Inner projections for two charged anyons with statistics parameter 3/4 in a trap

Two anyons in a plane gain the phase exp(iπα), α = 3/4, on exchange, and their wavefunction vanishes at contact. They have H = ½(p₁² + p₂² + r₁² + r₂²) + V in oscillator units, with V = 2/r at distance r. E is the lowest level with relative angular momentum α and an unexcited centre of mass.

Bounds are rounded outwards (lower ones down, upper ones up). Gaps come from the printed numbers.

Write the state as f(r) times the free r^(3/4) exp(−r²/4). On f, H = 11/4 + K + V, and means ⟨…⟩ have the weight r^(5/2) exp(−r²/2). Here Krᵏ = k rᵏ − k(k + 3/2) rᵏ⁻², so Kr = −(5/2)/r + r and Kr² = −7 + 2r². Its levels are 0, 2, 4, … ⟨Krᵏ⟩ = 0 and ⟨r⟩ = μ = √2 Γ(9/4)/Γ(7/4) ≈ 1.743416 give ⟨r⁻¹⟩ = (2/5)μ, ⟨r²⟩ = 7/2, ⟨r³⟩ = (9/2)μ, ⟨r⁴⟩ = 77/4 and ⟨r⁵⟩ = (117/4)μ.

Schwarz's inequality gives V ≥ |g⟩⟨g|/⟨g²/V⟩ for any g. Choosing g = (K − ε)f makes this weaker repulsion solvable: it lifts as many of K's levels above ε as the quadratic form G = ⟨fg⟩ + ⟨g²/V⟩ has negative directions. Try f = 1 + (4/5)r, with Kf = −2/r + (4/5)r and 1/V = r/2:
⟨f²⟩ = ⟨1 + (8/5)r + (16/25)r²⟩ = 1 + (8/5)μ + 56/25 = 81/25 + (8/5)μ
⟨f Kf⟩ = ⟨−2/r − 8/5 + (4/5)r + (16/25)r²⟩ = −(4/5)μ − 8/5 + (4/5)μ + 56/25 = 16/25
⟨rf²⟩ = ⟨r + (8/5)r² + (16/25)r³⟩ = μ + 28/5 + (72/25)μ = 28/5 + (97/25)μ
⟨rf Kf⟩ = ⟨−2 − (8/5)r + (4/5)r² + (16/25)r³⟩ = −2 − (8/5)μ + 14/5 + (72/25)μ = 4/5 + (32/25)μ
⟨r(Kf)²⟩ = ⟨4/r − (16/5)r + (16/25)r³⟩ = (8/5)μ − (16/5)μ + (72/25)μ = (32/25)μ.
So G ≈ 1.7558 − 9.0610ε + 6.1822ε², negative from 0.230 to 1.236. Hence E − 11/4 ≥ 1.235. This f has the exact cusp, so (K + V)f = 8/5 + (4/5)r, with mean 1.23830 and variance 0.00292. Temple's bound with the free level 2 is 1.234.

At ε = 1.236, one level must be lifted:
f = 1 + 0.83r + 0.031r²
g = −2.075/r − 1.453 − 0.19588r + 0.023684r²
⟨fg⟩ ≈ ⟨−2.075/r − 3.17525 − 1.466195r − 0.1839394r² + 0.01358544r³ + 0.000734204r⁴⟩ ≈ −7.70154
⟨g²/V⟩ ≈ ⟨2.152813/r + 3.014975 + 1.462056r + 0.2354693r² − 0.01522836r³ − 0.004639222r⁴ + 0.0002804659r⁵⟩ ≈ 7.69491.
G ≈ −0.00663 < 0, so E − 11/4 ≥ 1.236. Bazley's projection on 1, 2, 4, 8 and 16 of K's eigenfunctions gives 1.147, 1.207, 1.225, 1.2325 and 1.2351.

Building f from the first n of 1, r, r², …, with Rayleigh–Ritz in the same, encloses E − 11/4. Gaps are relative to V's shift of this level, about 1.24.
n | lower | upper | gap | time
2 | 1.23634 | 1.23724 | 0.073% | 7 ms
3 | 1.236955 | 1.236969 | 0.0011% | 7 ms
4 | 1.23696609 | 1.23696655 | 3.7×10⁻⁵% | 9 ms
6 | 1.2369664853 | 1.2369664868 | 1.2×10⁻⁷% | 20 ms
So 3.9869664853 ≤ E ≤ 3.9869664868.